Spin-3/2 Ising model on the pyrochlore lattice, with J₁, J₂, J₃ and D

The infinite pyrochlore lattice has sites (0,0,0), (1,1,0), (1,0,1), (0,1,1), repeated with periods (2,2,0), (2,0,2) and (0,2,2), with metric R² = x² + y² + z². Each site has a doubled spin S = ±1 or ±3, and H = Σ J SᵢSⱼ + Σ D Sᵢ², counting each pair once, with couplings labelled by symmetry class.

class | R² | example | pairs per site
1 | 2 | (0,0,0) to (1,1,0) | 3
2 | 6 | (0,0,0) to (2,−1,1) | 6
3 | 8 | (0,0,0) to (−2,2,0), no site at its midpoint | 3

Bound the ground-state energy per site, E₀, for (J₁, J₂, J₃, D) = (6, 1, 2, 9), (3, 1, 1, −2), (−3, 1, 1, 2) and (−4, 1, 1, 7).

With spatial averages Q = ⟨S²⟩ and C = ⟨SᵢSⱼ⟩, the energy per site is E = 3J₁C₁ + 6J₂C₂ + 3J₃C₃ + DQ. An inequality that holds in every state of a small cluster can be averaged over all the cluster's symmetry images. That makes it a linear constraint on these moments in any configuration, periodic or not. Below, a, b, c, … are the values on a cluster's sites, in order, and brackets give the classes of their pairs. Each step adds a constraint that the last optimum violates, and minimizes E again. The steps were picked from a wider search, with the final certificate known.

For (6, 1, 2, 9), E = 9Q + 18C₁ + 6C₂ + 6C₃. Term by term, E ≥ −261 at the moments (Q, C₁, C₂, C₃) = (1, −9, −9, −9).
On the pair a (0,0,0), b (−2,2,0) [in class 3], ⟨(a+b)²⟩ = 2Q + 2C₃, so L₁ = Q + C₃ ≥ 0. It was −8 at the last optimum; now linear programming gives E ≥ −213 at (1, −9, −9, −1).
On (0,0,0), (2,−1,1) [in class 2], ⟨(a+b)²⟩ = 2Q + 2C₂, so L₂ = Q + C₂ ≥ 0. It was −8; now E ≥ −189 at (9, −9, −9, −9).
On the equilateral triangle a (0,0,0), b (1,1,0), c (1,0,1) [all pairs in class 1], ⟨(a+b+c)²⟩ = 3Q + 6C₁ ≥ 1, as the sum is odd, so L₃ = −1 + 3Q + 6C₁ ≥ 0. It was −28; now E ≥ −105 at (9, −13/3, −9, −9).
On (0,0,0), (−2,2,0), (−2,0,2) [all pairs in class 3], (a+b+c)² ≥ 1 gives L₄ = −1 + 3Q + 6C₃ ≥ 0. It was −28; now E ≥ −77 at (9, −13/3, −9, −13/3).
On (2,2,0), (1,0,1), (3,1,2) [all pairs in class 2], (a+b+c)² ≥ 1 gives L₅ = −1 + 3Q + 6C₂ ≥ 0. It was −28; now E ≥ −49 at (9, −13/3, −13/3, −13/3).
On the regular tetrahedron a (0,0,0), b (1,1,0), c (1,0,1), d (0,1,1) [all pairs in class 1], ⟨(a+b+c+d)²⟩ = 4Q + 12C₁, so L₆ = Q + 3C₁ ≥ 0. It was −4; now E ≥ −25 at (9, −3, −13/3, −13/3).
On a (1,1,0), b (2,2,0), c (1,0,1), d (2,0,2), e (0,2,2) [ab, ac, cd in class 1; ad, ae, bc, ce in 2; bd, be, de in 3], ⟨(a+b+c+d+e)²⟩ = 5Q + 6C₁ + 8C₂ + 6C₃ ≥ 1, so L₇ = −1 + 5Q + 6C₁ + 8C₂ + 6C₃ ≥ 0. It was −104/3; now E ≥ 1 at (1, −1/3, 0, −1/3).
The certificate is E − 1 = (1/4)L₄ + (9/2)L₆ + (3/4)L₇, in which no term is negative. From above, a search of periodic cells suggests S = −1 at (0,0,0), (1,5,0), (1,0,1), (3,2,1), (2,3,1), (0,5,1), (0,2,2), (1,3,2); otherwise S = +1, with periods (2,0,2), (2,4,−2), (−2,4,2) (16-site cell). Per cell SᵢSⱼ sums to −16 over 48, 0 over 96 and −16 over 48 pairs, which matches the optimum, so E₀ = 1.
Relative to the ordering energy (a uniformly random configuration’s energy minus this one’s), 45 − 1 = 44, the gap went 595%, 486%, 432%, 241%, 177%, 114%, 59%, 0, and dropping one constraint reopens it to 16% (L₄), 41% (L₆) or 59% (L₇). The simpler choice of S = −1 where 2x + y ≡ 0, 3 mod 4; otherwise S = +1 (8-site cell) has moments (1, −1/3, 1/3, −1/3), so the certificate's nonzero term is L₇ = 8/3, and it lies (3/4)·(8/3) = 2 above the lower bound.

For (3, 1, 1, −2), E = −2Q + 9C₁ + 6C₂ + 3C₃. With L₁ to L₇, E ≥ −200/3 at (9, −3, −13/3, 13/9).
On the sites of L₅, ab + ac + bc ≥ −9 in all 4³ states, so L₈ = 3 + C₂ ≥ 0. It was −4/3; now E ≥ −64 at (9, −3, −3, −1/3).
On a (1,1,0), b (2,2,0), c (1,0,1), d (0,1,1), e (2,0,2), add these lines, whose means follow the arrows:
  ab + ac + ad + cd + ce → 5C₁
  ae + bc + bd + de → 4C₂
  be → C₃
Over 4⁵ states the least sum is −18, so L₉ = 18 + 5C₁ + 4C₂ + C₃ ≥ 0. It was −28/3; now E ≥ −56 at (9, −3, 1/3, −13/3).
On the sites of L₄, ab + ac + bc ≥ −9 in all 4³ states, so L₁₀ = 3 + C₃ ≥ 0. It was −4/3; now E ≥ −54 at (9, −3, 0, −3).
The certificate is E + 54 = (1/2)L₆ + (3/2)L₉ + (3/2)L₁₀ + (5/2)(9 − Q). Take S = −3 at (0,0,0), (2,2,0), (1,5,0), (0,1,1), (3,2,1), (1,4,1), (1,3,2), (0,3,3); otherwise S = +3, with periods (2,0,2), (2,4,−2), (−2,4,2) (16-site cell). Per cell SᵢSⱼ sums to −144 over 48, 0 over 96 and −144 over 48 pairs, which matches the optimum, so E₀ = −54.
Relative to the ordering energy, −10 + 54 = 44, the gap went 29%, 23%, 4.5%, 0, and dropping one constraint reopens it to 4.5% (L₆), 23% (L₉) or 4.5% (L₁₀). For general couplings the multipliers are (2J₁ − 5J₂)/2 on L₆, 3J₂/2 on L₉, (6J₃ − 3J₂)/2 on L₁₀ and (2J₁ − 5J₂ − 2D)/2 on (9 − Q). Varying J₃ alone, the proof holds for J₃ ≥ 1/2. Below 1/2 the structure is beaten by S = −3 where x ≡ 0 mod 2; otherwise S = +3 (4-site cell), with moments (9, −3, −3, 9).

For (−3, 1, 1, 2), E = 2Q − 9C₁ + 6C₂ + 3C₃. With L₁ to L₁₀, E ≥ −286/3 at (19/3, 9, −3, −3).
On (0,0,0), (1,1,0) [in class 1], ⟨(a−b)²⟩ = 2Q − 2C₁, so L₁₁ = Q − C₁ ≥ 0. It was −8/3; now E ≥ −90 at (9, 9, −3, −3).
On (−1,−1,0), (0,0,0), (1,0,1) [ab, bc in 1; ac in 2], (a−b+c)² ≥ 1 gives L₁₂ = −1 + 3Q − 4C₁ + 2C₂ ≥ 0. It was −16; now E ≥ −54 at (9, 5, −3, −3).
On the sites of L₁₂, −ab + ac − bc ≥ −9 in all 4³ states, so L₁₃ = 9 − 2C₁ + C₂ ≥ 0. It was −4; now E ≥ −124/3 at (19/3, 3, −3, −3).
On a (1,1,0), b (2,2,0), c (1,0,1), d (0,1,1), e (2,0,2), f (0,2,2), add:
  3(a² + b² + c² + d² + e² + f²) → 18Q
  −8(ab + ac + ad + cd + ce + df) → −48C₁
  6(ae + af + bc + bd + cf + de) → 36C₂
  6(be + bf + ef) → 18C₃
Over 4⁶ states the least sum is −144, so L₁₄ = 24 + 3Q − 8C₁ + 6C₂ + 3C₃ ≥ 0. It was −8; now E ≥ −36 at (9, 3, −3, −3).
The certificate is E + 36 = (3/4)L₁₀ + (3/2)L₁₃ + (3/4)L₁₄ + (1/4)(9 − Q). Take S = −3 where y ≡ 0, 3 mod 4; otherwise S = +3 (8-site cell). Per cell SᵢSⱼ sums to 72 over 24, −144 over 48 and −72 over 24 pairs, which matches the optimum, so E₀ = −36.
Relative to the ordering energy, 10 + 36 = 46, the gap went 129%, 117%, 39%, 12%, 0, and dropping one constraint reopens it to 2.2% (L₁₀), 13% (L₁₃) or 12% (L₁₄). As C₂ = −3 − (3/2)L₁₀ − 2L₁₃ + (1/2)L₁₄ + (3/2)(9 − Q), any configuration within ε of E₀ has −3 − 2ε ≤ C₂ ≤ −3 + 6ε.

For (−4, 1, 1, 7), E = 7Q − 12C₁ + 6C₂ + 3C₃. With L₁ to L₁₄, E ≥ −56/3 at (19/3, 19/3, 11/3, −3).
On the sites of L₁₄, add:
  6(b² + e² + f²) + 3(a² + c² + d²) → 27Q
  −10(ac + ad + cd) − 12(ab + ce + df) → −66C₁
  6(ae + af + bc + bd + cf + de) → 36C₂
  9(be + bf + ef) → 27C₃
Over 4⁶ states the least sum is −180, so L₁₅ = 60 + 9Q − 22C₁ + 12C₂ + 9C₃ ≥ 0. It was −16/3; now E ≥ −392/23 at (135/23, 135/23, 79/23, −191/69).
On a (3,0,−1), b (3,−1,0), c (4,0,0), d (1,1,0), e (2,2,0), f (1,0,1), g (3,2,1), k (2,0,2), l (3,1,2), add:
  9(d² + e² + f² + g² + k² + l²) + 6(a² + b² + c²) → 72Q
  −12(de + df + eg + fk + gl + kl) → −72C₁
  6(dg + dk + ef + el + fl + gk) → 36C₂
  16(af + ag + bd + bl + ce + ck) + 12(dl + ek + fg) → 132C₃
Over 4⁹ states the least sum is −216, so L₁₆ = 18 + 6Q − 6C₁ + 3C₂ + 11C₃ ≥ 0. It was −148/69; now E ≥ −3072/181 at (1101/181, 1101/181, 641/181, −471/181).
On the regular tetrahedron a (0,0,0), b (2,2,0), c (2,0,2), d (0,2,2) [bc, bd, cd in 3; ab, ac, ad in a further class 3′, with R² = 8], ⟨(2b+2c+2d−a)²⟩ = 13Q + 24C₃ − 12C₃′ ≥ 1, so −1 + 13Q + 24C₃ − 12C₃′ ≥ 0. On a (3,−1,0), b (2,2,0), c (1,0,1), d (0,1,1), e (2,0,2) [cd, ce in 1; ac, ae, bc, bd, de in 2; be in 3; ab in a further class 4, with R² = 10; ad in a further class 5, with R² = 14], ⟨(a+b−c+d+e)²⟩ = 5Q − 4C₁ + 2C₂ + 2C₃ + 2C₄ + 2C₅ ≥ 1, so −1 + 5Q − 4C₁ + 2C₂ + 2C₃ + 2C₄ + 2C₅ ≥ 0. On a (0,0,0), b (1,1,0), c (2,2,0), d (3,1,2), e (1,3,2) [ab, bc in 1; cd, ce in 2; bd, be, de in 3; ac in 3′; ad, ae in 5], ⟨(2b+d+e−a−c)²⟩ = 8Q − 8C₁ − 4C₂ + 10C₃ + 2C₃′ − 4C₅, so 4Q − 4C₁ − 2C₂ + 5C₃ + C₃′ − 2C₅ ≥ 0. On a (3,−1,0), b (4,0,0), c (1,1,0), d (2,2,0), e (2,0,2), f (3,1,2) [ab, cd, ef in 1; ae, bf, ce, df in 2; ac, af, bd, be, cf, de in 3; ad, bc in 4], ⟨(b+d+2e−a−c−2f)²⟩ = 12Q − 12C₁ − 16C₂ + 20C₃ − 4C₄, so 3Q − 3C₁ − 4C₂ + 5C₃ − C₄ ≥ 0. Adding these four with weights 1, 12, 12 and 24 cancels C₃′, C₄ and C₅ and leaves L₁₇ = −13 + 193Q − 168C₁ − 96C₂ + 228C₃ ≥ 0. It was −143752/181; now E ≥ −15352/977 at (5585/977, 3561/977, −767/977, −2371/977).
On a (3,−1,0), b (4,0,0), c (1,1,0), d (2,2,0), e (2,−1,1), f (1,0,1), g (4,1,1), k (3,2,1), add:
  9(a² + b² + c² + d² + e² + f² + g² + k²) → 72Q
  −18(ab + ae + bg + cd + cf + dk + ef + gk) → −144C₁
  11(af + ag + be + bk + ce + ck + df + dg) → 88C₂
Over 4⁸ states the least sum is −144, so L₁₈ = 18 + 9Q − 18C₁ + 11C₂ ≥ 0. It was −4684/977; now E ≥ −1140112/85685 at (553973/85685, 65337/17137, −58887/85685, −248127/85685).
The certificate is E + 1140112/85685 = (402/17137)L₁₅ + (10863/85685)L₁₆ + (524/85685)L₁₇ + (9231/17137)L₁₈. Take S = −1 at (0,1,1), (0,5,1); S = +1 at (2,3,1), (0,3,3); S = −3 at (0,0,0), (1,1,0), (2,2,0), (3,3,0), (1,0,1), (3,2,1); otherwise S = +3, with periods (2,0,2), (2,4,−2), (−2,4,2) (16-site cell). Per cell SᵢSⱼ sums to 216 over 48, 0 over 96 and −112 over 48 pairs, and the moments are (7, 9/2, 0, −7/3), so −1140112/85685 ≤ E₀ ≤ −12. The gap, (402/17137)·3 + (10863/85685)·(22/3) + (524/85685)·50 = 111892/85685, comes from L₁₅ = 3, L₁₆ = 22/3 and L₁₇ = 50. The search did not close it.
Relative to the ordering energy, 35 + 12 = 47, the gap went 14%, 11%, 11%, 7.9%, 2.8%, and dropping one constraint widens it to 3.1% (L₁₆), 11% (L₁₇) or 7.9% (L₁₈). Dropping another loses only 0.013% (L₁₅) of that energy. The simpler choice of S = −3 where y ≡ 0, 3 mod 4; otherwise S = +3 (8-site cell) has moments (9, 3, −3, −3), so the certificate's nonzero terms are L₁₅ = 12, L₁₆ = 12, L₁₇ = 824 and L₁₈ = 12, and it lies (402/17137)·12 + (10863/85685)·12 + (524/85685)·824 + (9231/17137)·12 = 1140112/85685 above the lower bound.

The searches whose results were kept took 2 s.